Freezing one spin at a time: a lower bound for a seven-site cluster with 15 bonds in the Hubbard model

The seven sites have one orbital each, and the 15 bonds are 1–2–…–7, 1–7, 2–5, 2–6, 3–5, 3–6, 3–7, 4–6, 4–7 and 5–7. The Hamiltonian is H = −t Σ hᵢⱼ + U Σ nᵢ↑nᵢ↓, where hᵢⱼ = Σσ (c†ᵢσ cⱼσ + h.c.) hops along a bond. Here t = −1 and U = 1, so energies are in units of |t|.

We bound E₀, the lowest energy of this finite lattice model with four electrons, from below using only 7×7 matrices.

Bounds are rounded outwards (lower ones down, upper ones up), unless marked “about”. Gaps and percentages come from the printed numbers.

The one-electron levels are −2.312, −1.194, −1 (twice), 0.212, 0.753 and 4.541, so four free electrons close a shell below a gap of 0.194. Minimizing the one-body part and the interaction separately gives about −7.012. From above, the best determinant found, with Sᶻ = 1, gives −6.4558 and a Lanczos vector of spin 1 over 441 determinants gives E₀ ≤ −6.4957, a correlation energy of 0.0399.

Every multiplet has a state with two electrons of each spin. Write H = H↑ + H↓, where H↑ has the up spins' one-body terms and half of the interaction. The down electrons don't move in H↑ (a Falicov–Kimball model), so its minimum is found by freezing them on two sites, raising those by 0.5, and filling the lowest two levels. H↓ has the same minimum. There are 21 patterns, in 11 symmetry classes, and all were bounded in interval arithmetic in <0.01 s. These are the lowest eight and the highest two. A bond is cut if just one of its ends holds a frozen electron.

frozen on | equivalent patterns | bonds cut | moving electrons there | energy ≥
{3, 5} | 3 | 8 | 0.12 | −3.4302
{1, 3} | 3 | 7 | 0.25 | −3.3560
{2, 3} | 3 | 7 | 0.32 | −3.3204
{3, 4} | 3 | 7 | 0.05 | −3.2753
{3, 7} | 3 | 8 | 0.41 | −3.2671
{1, 2} | 1 | 4 | 0.48 | −3.2369
{1, 4} | 1 | 6 | not unique | −3.2125
{4, 7} | 1 | 7 | not unique | −3.1960
{1, 7} | 1 | 5 | 0.64 | −3.1642
{2, 7} | 1 | 9 | 0.67 | −3.1405

With {3, 5} frozen, the filled levels are −2.248 and −1.182, and the next is −0.826. Before rounding, the filled levels add up to the table's first energy, so E₀ ≥ 2×(−3.4302) = −6.8604. That closes 29% of the distance from −7.012 to the upper bound and leaves 914% of the correlation energy.

Nothing yet makes the frozen and the moving electrons share one density, as the two spins do at Sᶻ = 0 in any multiplet. Adding Σ wᵢ(nᵢ↑ − nᵢ↓) to H↑ and subtracting it from H↓ leaves H unchanged, and keeps the halves mirror images. A moving electron now pays wᵢ and a frozen one −wᵢ. The table gives mean densities per spin and site for the pattern above, each rounded on its own, and tuned values of w, with w₁ = 0.

equivalent sites | frozen | moving | trial state | w
1 | 0 | 0.27 | 0.24 | 0
2 | 0 | 0.35 | 0.31 | 0.03
3, 5, 6 | 2/3 | 0.10 | 0.26 | −0.08
4 | 0 | 0.61 | 0.34 | −0.01
7 | 0 | 0.46 | 0.34 | 0.02

lowest patterns now | bonds cut | filled levels' sum ≥ | Σw over the pattern | energy ≥
{4, 7} | 7 | −3.2812 | 0.01 | −3.2912
{1, 4} | 6 | −3.2979 | −0.01 | −3.2879
{1, 3} | 7 | −3.3673 | −0.08 | −3.2873
{2, 3} | 7 | −3.3363 | −0.05 | −3.2863
{3, 5} | 8 | −3.4425 | −0.16 | −3.2825
{1, 2} | 4 | −3.2518 | 0.03 | −3.2818

So E₀ ≥ 2×(−3.2912) = −6.5824, and the gap shrinks by 76%, to 217% of the correlation energy. For other U and electron numbers N the same steps give:

U | N | a lowest pattern at w = 0 | bonds cut | E₀ ≥ | with tuned w | E₀ ≤ (determinant)
−4 | 4 | {4, 7} | 7 | −12.210 | −11.922 | −11.004
0.5 | 4 | {3, 5} | 8 | −6.927 | −6.712 | −6.631
2 | 4 | {3, 5} | 8 | −6.764 | −6.379 | −6.138
4 | 4 | {3, 5} | 8 | −6.646 | −6.175 | −5.674
8 | 4 | {3, 5} | 8 | −6.535 | −6.018 | −5.505
16 | 4 | {3, 5} | 8 | −6.452 | −5.916 | −5.505
1 | 2 | {4} | 4 | −4.608 | −4.453 | −4.417
1 | 6 | {1, 2, 3} | 7 | −8.402 | −8.130 | −8.006
1 | 8 | {1, 2, 4, 7} | 9 | −9.334 | −8.566 | −8.473
1 | 10 | {1, 2, 3, 4, 5} | 8 | −7.248 | −7.058 | −6.912